Closing an energy window from both sides: the valence electrons of GaF⁻ at 2.65 Å

GaF⁻, with its nuclei 2.65 Å apart along z. We keep 11 electrons in 8 localized ROHF/def2-SVP orbitals of the doublet, and freeze the other 30. Filled in the mean field: 1 = s(F), 2 = pz(F), 3 = px(F), 4 = py(F), 5 = s(Ga). Half filled: 6 = px(Ga). Empty: 7 = py(Ga), 8 = pz(Ga).

H = Σ h_pq E_pq + ½ Σ (pq|rs)(E_pq E_rs − δ_qr E_ps), where E_pq = a_p†a_q + b_p†b_q, and a and b annihilate up and down electrons. Our bounds are for this finite model, defined by these rounded integrals, with h_pq = h_qp, (pq|rs) = (qp|rs) = (rs|pq) and all others zero. Repulsion integrals under 4 were replaced by their mean field. All energies are in millihartree.
h11 = −6906, h22 = −5884, h33 = −6040, h44 = −6024, h55 = −2346, h66 = −1988, h77 = −2092, h88 = −2656, h12 = −8, h15 = −32, h18 = 356, h25 = 38, h28 = −852, h36 = 325, h47 = 376, h58 = −379
(11|11) = 871, (11|22) = 799, (11|33) = 832, (11|44) = 829, (11|55) = 179, (11|66) = 179, (11|77) = 189, (11|88) = 282, (22|22) = 792, (22|33) = 742, (22|44) = 740, (22|55) = 189, (22|66) = 185, (22|77) = 196, (22|88) = 291, (33|33) = 856, (33|44) = 770, (33|55) = 178, (33|66) = 179, (33|77) = 186, (33|88) = 274, (44|44) = 851, (44|55) = 178, (44|66) = 177, (44|77) = 189, (44|88) = 274, (55|55) = 362, (55|66) = 297, (55|77) = 319, (55|88) = 308, (66|66) = 282, (66|77) = 263, (66|88) = 260, (77|77) = 316, (77|88) = 278, (88|88) = 318
(12|12) = 159, (13|13) = 167, (14|14) = 167, (18|18) = 19, (23|23) = 40, (24|24) = 40, (28|28) = 49, (34|34) = 42, (36|36) = 6, (38|38) = 6, (47|47) = 8, (48|48) = 6, (56|56) = 61, (57|57) = 69, (58|58) = 58, (67|67) = 16, (68|68) = 16, (78|78) = 19
(11|12) = 11, (11|18) = −59, (11|28) = 150, (11|36) = −55, (11|47) = −64, (11|58) = 49, (22|12) = 11, (22|15) = 4, (22|18) = −48, (22|28) = 142, (22|36) = −46, (22|47) = −53, (22|58) = 52, (33|12) = 11, (33|18) = −55, (33|28) = 135, (33|36) = −57, (33|47) = −58, (33|58) = 47, (44|12) = 10, (44|18) = −55, (44|28) = 134, (44|36) = −50, (44|47) = −66, (44|58) = 47, (55|12) = −20, (55|28) = −30, (55|36) = 7, (55|47) = 9, (55|58) = −9, (66|12) = −16, (66|28) = −20, (66|36) = 7, (66|47) = 6, (66|58) = 4, (77|12) = −18, (77|28) = −22, (77|36) = 5, (77|47) = 9, (77|58) = 9, (88|12) = −34, (88|18) = −9, (88|25) = −7, (88|28) = −9, (88|58) = 22
(12|18) = 40, (12|25) = 5, (12|28) = 4, (12|36) = −4, (12|47) = −5, (12|58) = −9, (13|16) = −15, (13|38) = −12, (13|56) = 6, (13|68) = 6, (14|17) = −17, (14|48) = −12, (14|57) = 6, (14|78) = 7, (18|28) = −17, (18|36) = 5, (18|47) = 6, (23|38) = 10, (24|48) = 10, (25|28) = 4, (25|58) = −12, (27|78) = −4, (28|36) = −14, (28|47) = −16, (34|37) = −4, (34|46) = −4, (35|56) = 4, (36|47) = 6, (45|57) = 4, (56|68) = 5, (57|78) = 9

We want a narrow window on the energy E of the lowest doublet. Is the lower bound or the trial state more at fault? The variational 2-RDM (two-electron reduced density matrix) lower bound, or bootstrap, is a semidefinite program. Its unknowns are the one- and two-body moments (expectation values), and it minimizes ⟨H⟩ under conditions that the true state meets. The moments that it finds, the minimizer, need not be those of any state. They can be taken real, and averaged over spin rotations and the changes of orbitals' signs that leave H unchanged. For an open shell, averaging over rotations makes the program smaller but the bound weaker. We start with the sum rules ⟨N⟩ = 11, ⟨E_pq N⟩ = 11⟨E_pq⟩ and ⟨S²⟩ = ¾, and with ⟨O†O⟩ ≥ 0 for every O that removes two electrons (the P condition), adds two (Q) or moves one (G). At each step we try further conditions, going on to larger ones, up to a limit, if none gains much. We shortlist them by their results, and from that list keep the cheapest that gains at least three quarters as much as the best. We then try some larger trial states, and take the smallest that would gain more than that condition did. As if full CI were out of reach, we allow at most 856 coefficients.

For orbital 1, say, α1 = a1†a1, β1 = b1†b1, α1′ = 1 − α1, n1 = E11, m1 = 2 − n1, q1 = n1 − 1, S1 is its spin, and z1 and s1 project on zero and single occupation. A configuration lists the number of electrons in each orbital. The upper bound comes from a cheap configuration-interaction (CI) trial state, here CI in the configurations 22222100, 22220120, 22220102, 20222102, 21212111, 21122201, 11222102, 02222102, 22221101 and 12212111, at −30191.262. Its main configurations, with their weights rounded down, are 22222100 97.7%, 22220120 1.3%, 22220102 0.55%, 20222102 0.18%, 21212111 0.06%, 22221101 0.03%. We start from the minimizer's likeliest configuration, and add others, now and later, in order of their gains in perturbation theory. Numbers are computed in floating point unless they are called proved. Proved bounds are rounded outwards. Unproved energies and gains can be off by 1 in their last digit, as we round them so that they add up. Working uses the printed numbers, an expectation value given without working uses the unrounded moments, and a 0 may be a small number rounded.

Step 1. P, Q and G give −30195.217, which leaves a gap of 3.955. We show a few of the moments, rounded, in units of 10⁻⁴. We mostly pick ones that differ a lot from the trial state's, or that a test below depends on.
moment | meaning | trial state | minimizer
n7 | electrons in py(Ga) | 271 | 615
q6 | excess electrons in px(Ga) | 3 | −159
z5 | s(Ga) empty | 187 | 237
S5·S6 | spin correlation of s(Ga) and px(Ga) | −3 | 61
S5·S7 | spin correlation of s(Ga) and py(Ga) | 0 | 32
E82 | an electron from pz(F) to pz(Ga) | 0 | −634
E82² | a pair from pz(F) to pz(Ga) | −854 | −1249
Against the trial state, the minimizer changes the terms of H that move no electrons by +8.03. Among the others, it saves most on moving an electron from pz(F) to pz(Ga) (−2.48), then a pair from pz(F) to pz(Ga) (−1.94), then an electron from s(Ga) to pz(Ga) (−1.49).

Erdahl's T1 condition is ⟨O†O + OO†⟩ ≥ 0 for any sum O of products of three annihilators. The three-body terms cancel. T2 is like T1, but for products of a creator followed by two annihilators. The negative eigenvalues of the whole T1 matrix, over spin orbitals, add up to −1056 in those units, with most weight on products of the orbitals 567 (22%), 578 (15%), 258 (9%) and 558 (8%). Those of T2 add up to −4476, led by 5†56 (7%), 5†28 (6%), 8†58 (5%) and 8†68 (4%).

To find the numbered tests, we scan thousands of simple inequalities at the minimizer, and pick a few that it breaks, favouring short ones with a large estimated gain.

(1) X = β5′ + β6 − α5′ takes integer values, so X(X − 1) ≥ 0.
⟨½X(X − 1)⟩ = ⟨α5′ − α5′β5′ − α5′β6 + β5′β6⟩ = 242 − 237 − 145 + 104 = −36, which is impossible. The trial state gives 3.9.

(2) The spin of py(Ga) can couple to s(Ga) only while that holds one electron, and S5·S7 is −¾ in a singlet and ¼ in a triplet. So S5·S7 ≤ ¼ s5.
⟨¼ s5 − S5·S7⟩ = ¼(12) − 32 = −29, which is impossible. The trial state gives 1.

Three sets in braces give the orbitals for each of O's three factors. We can ask that a few orbitals have a positive reduced density matrix, with only the electron numbers and spins that the other orbitals can complete. Its higher moments are new unknowns, shared with any other condition on those orbitals.
A condition's cost is its number of Lagrange multipliers: one for an equation or inequality, and r(r + 1)/2 for each spin block with r rows, which makes 6304 for P, Q and G. Its least eigenvalue is that of its matrix at the current minimizer, in the moments' units, with a row for each distinct product of operators. Its gain is the rise in the bound when we add it and solve again. A density matrix has a row for each allowed state. Higher moments are chosen to make the least eigenvalue as large as possible, even where kept conditions share them.
To search for good orbitals for a type of condition, we estimate the gains of many choices, solve with up to three of the most promising, and list the best. Other candidates may just take the orbitals of a numbered test. In all we solve with 9 conditions, and list 7.
condition | cost | least eigenvalue | gain
(1) alone | 1 | – | 0.126
(2) alone | 1 | – | 0.122
density matrix of {5,7} | 15 | −14 | 0.122
(1) for every choice of orbitals | 56 | – | 0.275
T2 on {5,8}†{5,6}{6,8} | 126 | −152 | 1.052
T1 on {5,8}{2,5,6,7}{2,6,7,8} | 573 | −95 | 1.509
density matrix of {5,6,7,8} | 847 | −3.9 | 2.427
We keep the density matrix of {5,6,7,8}, and the gap falls to 1.528.

We can also lower the upper bound. The trial state has 21 coefficients, one for each spin-adapted configuration, and we try some with more.
trial state | coefficients | fall in energy
CI with a fixed number of electrons in each group of orbitals (2 in {1}, 2 in {2,8}, 2 in {3}, 3 in {4,6}, 2 in {5,7}) | 34 | −5.450
CISD (up to two electrons moved from 22222100) | 208 | 0.796
multireference CISD (up to two electrons moved from 22222100 or 22220120) | 336 | 0.930
CISDT (up to three electrons moved from 22222100) | 608 | 1.163
The condition gained more, so the trial state stays.

Step 2.
moment | meaning | trial state | minimizer
m2 | holes in pz(F) | 48 | 110
n8 | electrons in pz(Ga) | 165 | 227
S2·S8 | spin correlation of pz(F) and pz(Ga) | −7 | −29
E82 | an electron from pz(F) to pz(Ga) | 0 | −547
E82² | a pair from pz(F) to pz(Ga) | −854 | −1078

The negative eigenvalues of T1 add up to −74, led by 278 (16%), 578 (13%), 566 (9%) and 258 (7%). Those of T2 add up to −309, led by 5†56 (7%), 5†28 (5%), 8†68 (5%) and 2†26 (4%).

T2′ extends T2 by letting each of its two squares add its own single annihilators, on any of the same orbitals, to O. Braces limit O to some orbitals. Doublet or quartet limits O to that spin. Three-positivity is ⟨O†O⟩ ≥ 0 for every O with terms of degree one and three, with the three-body moments as new unknowns.
We solve with 18 conditions, and list 9. From a long list like this one we also drop some at random, but never the best of all.
condition | cost | least eigenvalue | gain
quartet T2 on {2,5,6,8} | 300 | −4.4 | 0.034
T1 on {5,8}{2,5,6,7}{2,6,7,8} | 573 | −5.3 | 0.016
density matrix of {2,5,6,8} | 847 | −0.24 | 0.123
T1 on {2,4,5,7,8} | 875 | −6.8 | 0.025
three-positivity on {2,5,8} | 1094 | −2.4 | 0.054
T1 on {1,2,4,5,7,8} | 2695 | −7.1 | 0.040
T2′ on {2,5,6,8}†{5,6,8}{1,2,6,8} | 4761 | −8.3 | 0.072
three-positivity on {2,5,6,8} | 5732 | −5.1 | 0.110
T1 on {1,2,4,5,6,7,8} | 6958 | −7.5 | 0.042
The last addition has cut the gain of T1 on {5,8}{2,5,6,7}{2,6,7,8} from 1.509 to 0.016. We keep the density matrix of {2,5,6,8}, and the gap falls to 1.405.

trial state | coefficients | fall in energy
the same CI with 21222101, 20212112, 21221120 and 22212110 added | 29 | 0.679
CI with at most one singly occupied orbital | 168 | −1.560
CISD (up to two electrons moved from 22222100) | 208 | 0.796
CI with at most three singly occupied orbitals | 728 | −0.015
We move to the same CI with 21222101, 20212112, 21221120 and 22212110 added, at −30191.941, and the gap falls to 0.726.

Step 3.
moment | meaning | trial state | minimizer
m2 | holes in pz(F) | 85 | 103
n7 | electrons in py(Ga) | 283 | 311
n8 | electrons in pz(Ga) | 197 | 222
E82 | an electron from pz(F) to pz(Ga) | −480 | −532
E82² | a pair from pz(F) to pz(Ga) | −1008 | −1061
Against the trial state, the minimizer changes the terms of H that move no electrons by +2.25. Among the others, it saves most on moving an electron from pz(F) to pz(Ga) (−0.68), then a pair from pz(F) to pz(Ga) (−0.26), then a pair from s(Ga) to py(Ga) (−0.25).

The negative eigenvalues of T1 add up to −25, led by 578 (18%), 477 (16%), 478 (12%) and 278 (9%). Those of T2 add up to −171, led by 5†47 (5%), 2†28 (4%), 7†78 (3%) and 8†57 (3%).

We solve with 11 conditions, and list 9.
condition | cost | least eigenvalue | gain
density matrix of {2,5,7,8} | 847 | −0.07 | 0.048
three-positivity on {2,5,7,8} | 5732 | −0.96 | 0.041
three-positivity on {2,5,6,8} | 5732 | 0 | 0.000
T1 on {1,4,6,7}{2,5,6,8}{2,3,4,5,6,7,8} | 8802 | −2.9 | 0.009
T2 on {2,4,5,7,8} | 9150 | −3.4 | 0.016
T2′ on {2,4,5,7,8} | 10455 | −4.4 | 0.022
all of T1 | 15792 | −3.2 | 0.021
T2 on {1,2,4,5,7,8}†{2,4,5,8}{1,2,5,7,8} | 20961 | −3.2 | 0.027
T2′ on {1,2,4,5,7,8}†{2,4,5,8}{1,2,5,7,8} | 23271 | −4.7 | 0.033
We keep the density matrix of {2,5,7,8}, and the gap falls to 0.678.

trial state | coefficients | fall in energy
the same CI with 21221102, 20220122, 20122202 and 22112210 added | 35 | 0.230
CISD (up to two electrons moved from 22222100) | 208 | 0.117
multireference CISD (up to two electrons moved from 22222100, 22220120 or 22220102) | 418 | 0.270
CISDT (up to three electrons moved from 22222100) | 608 | 0.484
We move to the same CI with 21221102, 20220122, 20122202 and 22112210 added, at −30192.171, and the gap falls to 0.448.

We stop here, as the conditions' gains have become small next to their total so far.

These three additions cost 2541. Leaving out each addition in turn would lose 0.180, 0.030 and 0.048. For comparison, with the last trial state, P, Q and G would leave 1.340 with all of T1 at a cost of 15792, or 0.394 with all of T2′ at a cost of 164856.

For the member of the multiplet with Sz = S, which S₊ annihilates, instead of the average over rotations, P, Q and G alone would cost 18200 and leave an energy gap of 1.361.

For the conditions that we kept, the Lagrange multipliers write H as a constant plus terms with nonnegative expectation values (a sum-of-squares certificate, too long to print). Rounding them and the trial state, checking in exact arithmetic and rounding the result outwards proves −30192.619 ≤ E ≤ −30192.170.
Evaluating the certificate in the trial state shows where the remaining gap is, rounded so as to add up: 0.015 in P, 0.191 in Q, 0.165 in G, 0.032 in the density matrix of {5,6,7,8}, 0.020 in the density matrix of {2,5,6,8} and 0.025 in the density matrix of {2,5,7,8}. Full CI, which is affordable here, gives −30192.528, so 0.357 of the gap is the trial state's own error.